An electron around a charged core in a spherical shell with a Robin wall: local-energy bounds

In effective atomic units, H = −½∇² − 1/r acts in the 3D continuum region 2 < r < 4, with ψ = 0 at r = 2 and ∂ψ/∂r = −½ψ at r = 4. Bound E, the lowest level with ℓ = 1, from both sides. Levels are counted within that sector.

Bounds, including intermediate ones, are rounded outwards (lower ones down, upper ones up). Gaps and shortfalls come from the printed numbers.

Since −1/r ≥ −0.5, and the lowest level without it is at least 0.5144, E ≥ 0.01440.

Put r = 2 + 2x and write the radial function as f(x)/r. On 0 < x < 1,
  Hf = [−(1 + 2x + x²)f″ − (2 + 4x)f]/(8 + 16x + 8x²).
The boundary conditions are f(0) = 0 and f′(1) = −½f(1). If f > 0 inside, E lies between the extremes of the local energy e = Hf/f (Barta). For e to stay finite, f needs f″(0) = 0.

Degree 3 allows:
  f = x(7 − 3x²) = 7x − 3x³,
  f′ = 7 − 9x²,
  f″ = −18x,
  (8 + 16x + 8x²)·Hf = 4x + 8x² + 24x³ + 12x⁴,
  e = (1 + 2x + 6x² + 3x³)/(14 + 28x + 8x² − 12x³ − 6x⁴).
Expand both polynomials in x^j(1 − x)^(4 − j):
j | numerator | denominator | ratio
0 | 1 | 14 | 0.071
1 | 6 | 84 | 0.071
2 | 18 | 176 | 0.102
3 | 25 | 144 | 0.174
4 | 12 | 32 | 0.375
The denominators are positive, so f has no other zero and e is a weighted mean of the ratios. Rows 0 and 4 prove 0.071 ≤ E ≤ 0.375.

Degree 6 does better:
  f = x(109 − 67x² + x³ + 18x⁴ − 5x⁵) = 109x − 67x³ + x⁴ + 18x⁵ − 5x⁶,
  f′ = 109 − 201x² + 4x³ + 90x⁴ − 30x⁵,
  f″ = −402x + 12x² + 360x³ − 150x⁴,
  (8 + 16x + 8x²)·Hf = 184x + 356x² + 152x³ − 316x⁴ − 100x⁵ + 88x⁶ + 20x⁷,
  e = (46 + 89x + 38x² − 79x³ − 25x⁴ + 22x⁵ + 5x⁶)/(218 + 436x + 84x² − 266x³ − 94x⁴ + 64x⁵ + 16x⁶ − 10x⁷).
Expand both polynomials in x^j(1 − x)^(7 − j):
j | numerator | denominator | ratio
0 | 46 | 218 | 0.21101
1 | 411 | 1962 | 0.20948
2 | 1538 | 7278 | 0.21132
3 | 3056 | 14324 | 0.21335
4 | 3429 | 16032 | 0.21388
5 | 2154 | 10144 | 0.21234
6 | 704 | 3360 | 0.20952
7 | 96 | 448 | 0.21429
Rows 1 and 7 prove 0.20948 ≤ E ≤ 0.21429. Subdivision sharpens that to 0.21052 ≤ E ≤ 0.21429, with e least near x = 0.08.

The next level in the sector is Δ ≈ 2.47 higher. Polynomials fitted to flatten e about a numerical solution's energy, checked exactly, give:
degree | lower | upper | gap/Δ | seconds
5 | 0.204 | 0.220 | 0.0065 | 0.007
7 | 0.21221 | 0.21244 | 9.3e-5 | 0.01
9 | 0.212320 | 0.212331 | 4.5e-6 | 0.01
11 | 0.21232542 | 0.21232586 | 1.8e-7 | 0.02

At E ≈ 0.2123 the eigenfunction's series begins x − 0.616x³ + 0.214x⁵, and f/109 begins x − 0.615x³ + 0.00917x⁴ + 0.165x⁵. The printed f of degree 6 has ⟨r⟩ ≈ 3.359, against 3.359 for the eigenfunction (both uncertified). Its bounds are 0.0015 Δ apart, while its mean energy is only 8.0e-9 Δ above E (from unrounded values). The comparison bound falls short of the best upper bound by 0.080 Δ (potential's minimum).

Local-energy bounds on the same level with ∂ψ/∂r = −σψ at r = 4:
σ | lower | upper
0 | −0.0365 | −0.0364
0.2 | 0.0753 | 0.0754
2 | 0.5775 | 0.5776
∞ (ψ = 0) | 1.0115 | 1.0116
The level crosses zero between σ = 0 and 0.2.